Anticommuting sets for the XXZ model on a triangle with a tail

Each site has a spin ½ with Pauli matrices X, Y, Z, and a string is a product of these. Enclose the lowest eigenvalue E₀ of
  (a) H = −2X₁X₂ − 2Y₁Y₂ − 2X₁X₃ − 2Y₁Y₃ − 2X₂X₃ − 2Y₂Y₃ − 2X₃X₄ − 2Y₃Y₄ + 3Z₁Z₂ − Z₁Z₃ − Z₂Z₃ + 3Z₃Z₄
  (b) H = −X₁X₂ − Y₁Y₂ − X₁X₃ − Y₁Y₃ − X₂X₃ − Y₂Y₃ − X₃X₄ − Y₃Y₄ + Z₁Z₂ + Z₁Z₃ + Z₂Z₃ + Z₃Z₄

Bounds are rounded outwards (lower ones down, upper ones up). Percentages come from the rounded numbers as printed.

(a) Giving each term its own lowest eigenvalue, E₀ ≥ −24. These terms anticommute:
  X₁X₂ with Y₁Y₃, Y₂Y₃, Z₁Z₃, Z₂Z₃
  Y₁Y₂ with X₁X₃, X₂X₃, Z₁Z₃, Z₂Z₃
  X₁X₃ with Y₂Y₃, Y₃Y₄, Z₁Z₂, Z₂Z₃, Z₃Z₄
  Y₁Y₃ with X₂X₃, X₃X₄, Z₁Z₂, Z₂Z₃, Z₃Z₄
  X₂X₃ with Y₃Y₄, Z₁Z₂, Z₁Z₃, Z₃Z₄
  Y₂Y₃ with X₃X₄, Z₁Z₂, Z₁Z₃, Z₃Z₄
  X₃X₄ with Z₁Z₃, Z₂Z₃
  Y₃Y₄ with Z₁Z₃, Z₂Z₃
A sum Σ aP of mutually anticommuting strings squares to Σ a², so it is at least −√(Σ a²). Splitting the terms into such groups,
  3Z₁Z₂ − 2X₁X₃ − 2Y₂Y₃ ≥ −√(9 + 4 + 4) = −√17
  −2X₂X₃ − 2Y₁Y₃ + 3Z₃Z₄ ≥ −√(4 + 4 + 9) = −√17
  −Z₁Z₃ − 2X₃X₄ ≥ −√(1 + 4) = −√5
  −Z₂Z₃ − 2Y₃Y₄ ≥ −√(1 + 4) = −√5
  −2X₁X₂ − 2Y₁Y₂ ≥ −4 (term by term)
and E₀ ≥ −4 − 2√5 − 2√17 ≥ −16.7184.

Putting a = ⟨P⟩ gives Σ⟨P⟩² ≤ 1 on any such set. These inequalities can be added with weights, even where the sets overlap. The weighted sets
  2 × {Y₁Y₂, X₂X₃, Z₁Z₃}
  2 × {X₁X₂, Y₁Y₃, Z₂Z₃}
  3 × {Y₁Y₃, X₂X₃, Z₁Z₂}
  2 × {Y₂Y₃, X₃X₄, Z₁Z₃}
  3 × {X₁X₃, Y₂Y₃, Z₃Z₄}
  2 × {X₁X₃, Y₃Y₄, Z₂Z₃}
add up to 2⟨X₁X₂⟩² + 2⟨Y₁Y₂⟩² + 5⟨X₁X₃⟩² + 5⟨Y₁Y₃⟩² + 5⟨X₂X₃⟩² + 5⟨Y₂Y₃⟩² + 2⟨X₃X₄⟩² + 2⟨Y₃Y₄⟩² + 3⟨Z₁Z₂⟩² + 4⟨Z₁Z₃⟩² + 4⟨Z₂Z₃⟩² + 3⟨Z₃Z₄⟩² ≤ 14. By Cauchy–Schwarz, with each squared coupling divided by its coefficient in that sum,
  ⟨H⟩² ≤ 14·(4/2 + 4/2 + 4/5 + 4/5 + 4/5 + 4/5 + 4/2 + 4/2 + 9/3 + 1/4 + 1/4 + 9/3) = 1239/5,
so E₀ ≥ −15.7417.

For an upper bound, start from the state with X₁X₂ = X₃X₄ = 1, Z₁Z₂ = Z₃Z₄ = −1. With c = cos θ and s = sin θ, U = exp(iθG/2) has U†PU = cP + i·sPG if P anticommutes with G. Apply U in turn for
  G = Y₁Z₃X₄, c₁ = 12/13, s₁ = −5/13
  G = X₂Y₃Z₄, c₂ = 24/25, s₂ = 7/25
Only products of the fixed strings have nonzero means in the starting state, so ⟨X₁X₂⟩ = ⟨X₃X₄⟩ = c₁ = 12/13, ⟨Y₁Y₂⟩ = ⟨Y₃Y₄⟩ = c₂ = 24/25, ⟨X₁X₃⟩ = s₂ = 7/25, ⟨Y₁Y₃⟩ = −s₁ = 5/13, ⟨X₂X₃⟩ = c₁s₂ = 84/325, ⟨Y₂Y₃⟩ = −s₁c₂ = 24/65, ⟨Z₁Z₂⟩ = ⟨Z₃Z₄⟩ = −c₁c₂ = −288/325, ⟨Z₁Z₃⟩ = s₁s₂ = −7/65, ⟨Z₂Z₃⟩ = 0. This gives ⟨H⟩ = −2·(12/13) − 2·(24/25) − 2·(7/25) − 2·(5/13) − 2·(84/325) − 2·(24/65) − 2·(12/13) − 2·(24/25) + 3·(−288/325) + 7/65 + 3·(−288/325) = −4981/325 ≤ −15.3261.

Hence −15.7417 ≤ E₀ ≤ −15.3261, a gap of 2.7% of the trial energy's depth below the spectrum's mean (at 0). Numerically (uncertified) E₀ ≈ −15.3693, so the lower bound has 90% of the slack. In the numerical ground state the sets have Σ⟨P⟩² ≈ 1.00, 1.00, 1.00, 1.00, 1.00, 1.00. Equality in the bound would need, among other things, ⟨Z₁Z₃⟩ ≈ 0.22, ⟨Z₂Z₃⟩ ≈ 0.22 and ⟨X₁X₃⟩ ≈ 0.36, where that state has −0.06, −0.06 and 0.32.

(b) Term by term, E₀ ≥ −12. Grouping the terms,
  −X₁X₃ + Z₂Z₃ − Y₃Y₄ ≥ −√(1 + 1 + 1) = −√3
  −X₂X₃ − Y₁Y₃ + Z₃Z₄ ≥ −√(1 + 1 + 1) = −√3
  Z₁Z₃ − Y₂Y₃ − X₃X₄ ≥ −√(1 + 1 + 1) = −√3
  −X₁X₂ + Z₁Z₂ − Y₁Y₂ ≥ −3 (term by term)
and E₀ ≥ −3 − 3√3 ≥ −8.1962.

The weighted sets
  1 × {Y₁Y₂, X₂X₃, Z₁Z₃}
  1 × {X₁X₂, Y₁Y₃, Z₂Z₃}
  1 × {Y₁Y₃, X₂X₃, Z₁Z₂}
  1 × {Y₂Y₃, X₃X₄, Z₁Z₃}
  1 × {X₁X₃, Y₂Y₃, Z₃Z₄}
  1 × {X₁X₃, Y₃Y₄, Z₂Z₃}
add up to ⟨X₁X₂⟩² + ⟨Y₁Y₂⟩² + 2⟨X₁X₃⟩² + 2⟨Y₁Y₃⟩² + 2⟨X₂X₃⟩² + 2⟨Y₂Y₃⟩² + ⟨X₃X₄⟩² + ⟨Y₃Y₄⟩² + ⟨Z₁Z₂⟩² + 2⟨Z₁Z₃⟩² + 2⟨Z₂Z₃⟩² + ⟨Z₃Z₄⟩² ≤ 6. By Cauchy–Schwarz,
  ⟨H⟩² ≤ 6·(1 + 1 + 1/2 + 1/2 + 1/2 + 1/2 + 1 + 1 + 1 + 1/2 + 1/2 + 1) = 54,
so E₀ ≥ −3√6 ≥ −7.3485.

For an upper bound, start from the state with X₁X₂ = Y₁Y₂ = X₃X₄ = Y₃Y₄ = 1. Apply U in turn for
  G = Y₁Z₃X₄, c₁ = 15/17, s₁ = −8/17
  G = X₂Z₃Y₄, c₂ = 15/17, s₂ = 8/17
Then ⟨X₁X₂⟩ = ⟨X₃X₄⟩ = c₁ = 15/17, ⟨Y₁Y₂⟩ = ⟨Y₃Y₄⟩ = c₂ = 15/17, ⟨X₁X₃⟩ = c₁s₂ = 120/289, ⟨Y₁Y₃⟩ = −s₁c₂ = 120/289, ⟨X₂X₃⟩ = s₂ = 8/17, ⟨Y₂Y₃⟩ = −s₁ = 8/17, ⟨Z₁Z₂⟩ = ⟨Z₃Z₄⟩ = −c₁c₂ = −225/289, ⟨Z₁Z₃⟩ = 0, ⟨Z₂Z₃⟩ = s₁s₂ = −64/289. This gives ⟨H⟩ = −15/17 − 15/17 − 120/289 − 120/289 − 8/17 − 8/17 − 15/17 − 15/17 − 225/289 − 64/289 − 225/289 = −2046/289 ≤ −7.0795.

Hence −7.3485 ≤ E₀ ≤ −7.0795, a gap of 3.8% of the trial energy's depth below the spectrum's mean (at 0). Numerically E₀ ≈ −7.1231, so the lower bound has 84% of the slack. In the ground state the sets have Σ⟨P⟩² ≈ 1.00, 1.00, 1.00, 1.00, 1.00, 1.00. Equality in the bound would need, among other things, ⟨Z₁Z₃⟩ ≈ −0.41, ⟨Z₂Z₃⟩ ≈ −0.41 and ⟨Z₁Z₂⟩ ≈ −0.82, where that state has −0.14, −0.14 and −0.73.